The order of the low levels of CH₂⁶⁺ (equilateral triangle, R = 1.5 bohr)

Two electrons move in the continuum around fixed nuclei: C, H(1) and H(2) form an equilateral triangle of side R, where R = 1.5. In atomic units Ĥ = h₁ + h₂ + 1/r₁₂, with h = −∇²/2 − 6/r_C − 1/r_H(1) − 1/r_H(2). Energies omit the nuclear repulsion, 1/1.5 + 2·6/1.5 ≈ 8.667. The point group is C2v, with C at (0, 0, 0.32), H(1) at (0, 0.75, −0.97) and H(2) at (0, −0.75, −0.97). Levels are numbered 1¹A₁, 2¹A₁, … in each sector. How much of their order can be proved?

Bounds are rounded outwards (lower ones down, upper ones up). Gaps come from the printed numbers.

The states of h below −2.5 are counted by the eigenvalues above 1 of its Birman–Schwinger kernel. Expanding that in 1518 Sturmians, with a bound on the rest, shows that eigenvalue number 15 is at most 0.932, so there are only 14: 7×a₁ + 3×b₂ + 3×b₁ + a₂. Gaussian orbitals |i⟩ approximate those, and 7×a₁ + 4×b₂ + 3×b₁ + a₂ more allow for correlation. Bounds on their residuals prove h ≥ Σ eᵢ|i⟩⟨i| − 2.5(1 − P), where P projects on all 29. These are the main ones used below, with their radius about the centre of charge, their mean inverse distance from each kind of centre (which shows where they sit) and their e:

orbital | √⟨r²⟩ | ⟨1/r_C⟩ | ⟨1/r_H(1)⟩ | e
1a₁ | 0.432 | 6.00 | 0.67 | −19.336
2a₁ | 0.880 | 1.41 | 0.98 | −6.343
1b₂ | 0.940 | 1.48 | 0.71 | −5.852
1b₁ | 0.929 | 1.52 | 0.64 | −5.758
3a₁ | 1.2 | 1.54 | 0.51 | −5.518
4a₁ | 1.5 | 0.91 | 1.04 | −3.859
2b₂ | 1.5 | 0.80 | 1.06 | −3.753
2b₁ | 1.6 | 0.76 | 0.69 | −3.285

Without repulsion a configuration has its bare energy, the sum of its e. A state with an electron outside P is only known to lie above −19.336 − 2.5 = −21.836, a ceiling on every bound from these orbitals. Bazley's projection restores part of the repulsion: by Cauchy–Schwarz, 1/r₁₂ is at least the operator that is (Q r₁₂ Q)⁻¹ on a set Q of configurations and 0 elsewhere, so that replacement lowers every level. Here Q holds all 841 products, and the true Ĥ in the same space gives upper bounds (15 s). Each gap is relative to the level's distance below the one-electron ion at −19.334.

level | leading configuration (uncertified) | its bare energy | lower | upper | gap
1¹A₁ | (1a₁)² 99% | −19.336 − 19.336 = −38.672 | −35.321 | −35.066 | 1.6%
1³A₁ | 1a₁ 2a₁ 97% | −19.336 − 6.343 = −25.679 | −24.563 | −24.553 | 0.19%
2¹A₁ | 1a₁ 2a₁ 95% | −19.336 − 6.343 = −25.679 | −24.445 | −24.411 | 0.67%
1³B₂ | 1a₁ 1b₂ 97% | −19.336 − 5.852 = −25.188 | −23.934 | −23.921 | 0.28%
1¹B₂ | 1a₁ 1b₂ 94% | −19.336 − 5.852 = −25.188 | −23.831 | −23.797 | 0.76%
1³B₁ | 1a₁ 1b₁ 97% | −19.336 − 5.758 = −25.094 | −23.806 | −23.791 | 0.34%
1¹B₁ | 1a₁ 1b₁ 96% | −19.336 − 5.758 = −25.094 | −23.691 | −23.653 | 0.88%
2³A₁ | 1a₁ 3a₁ 97% | −19.336 − 5.518 = −24.854 | −23.661 | −23.647 | 0.32%
3¹A₁ | 1a₁ 3a₁ 95% | −19.336 − 5.518 = −24.854 | −23.514 | −23.469 | 1.1%
3³A₁ | 1a₁ 4a₁ 97% | −19.336 − 3.859 = −23.195 | −22.407 | −22.373 | 1.1%
2³B₂ | 1a₁ 2b₂ 97% | −19.336 − 3.753 = −23.089 | −22.347 | −22.312 | 1.2%
4¹A₁ | 1a₁ 4a₁ 94% | −19.336 − 3.859 = −23.195 | −22.341 | −22.281 | 2.0%
2¹B₂ | 1a₁ 2b₂ 96% | −19.336 − 3.753 = −23.089 | −22.319 | −22.274 | 1.5%
2³B₁ | 1a₁ 2b₁ 98% | −19.336 − 3.285 = −22.621 | −21.926 | −21.880 | 1.8%
2¹B₁ | 1a₁ 2b₁ 97% | −19.336 − 3.285 = −22.621 | −21.908 | −21.853 | 2.2%

The same calculation puts every other level at −21.836 or above, so exactly 8·1 + 7·3 = 29 states lie lower, counting each level's spin and spatial degeneracy. The proved order is 1¹A₁ < 1³A₁ < 2¹A₁ < 1³B₂ < {1¹B₂, 1³B₁} < {1¹B₁, 2³A₁} < 3¹A₁ < 3³A₁ < {2³B₂, 4¹A₁, 2¹B₂} < {2³B₁, 2¹B₁}, with overlapping enclosures in braces.

Separate Temple–Lehmann bounds with correlated Gaussians narrow 1¹A₁ to [−35.07569852, −35.07568908], 1³A₁ to [−24.554761, −24.554193], 2¹A₁ to [−24.41393, −24.41347], 1³B₂ to [−23.922987, −23.922578] and 3¹A₁ to [−23.47514, −23.47426].

Where one configuration makes up at least half of both a triplet and a singlet of the same symmetry, the best of these enclosures test Hund's rule. The means are those of the pure configuration in each spin:

configuration | levels | ⟨r₁₂⟩ | ⟨1/r₁₂⟩ | singlet − triplet | lower level
1a₁ 2a₁ | 1³A₁, 2¹A₁ | 1.01, 0.978 | 1.20, 1.40 | [0.140263, 0.141291] | triplet
1a₁ 1b₂ | 1³B₂, 1¹B₂ | 0.905, 0.861 | 1.34, 1.54 | [0.091578, 0.125987] | triplet
1a₁ 1b₁ | 1³B₁, 1¹B₁ | 0.883, 0.837 | 1.37, 1.58 | [0.100, 0.153] | triplet
1a₁ 3a₁ | 2³A₁, 3¹A₁ | 0.957, 0.928 | 1.25, 1.50 | [0.17186, 0.18674] | triplet
1a₁ 4a₁ | 3³A₁, 4¹A₁ | 1.59, 1.58 | 0.817, 0.909 | [0.032, 0.126] | triplet
1a₁ 2b₂ | 2³B₂, 2¹B₂ | 1.56, 1.56 | 0.771, 0.807 | [−0.007, 0.073] | undecided
1a₁ 2b₁ | 2³B₁, 2¹B₁ | 1.63, 1.63 | 0.742, 0.770 | [−0.028, 0.073] | undecided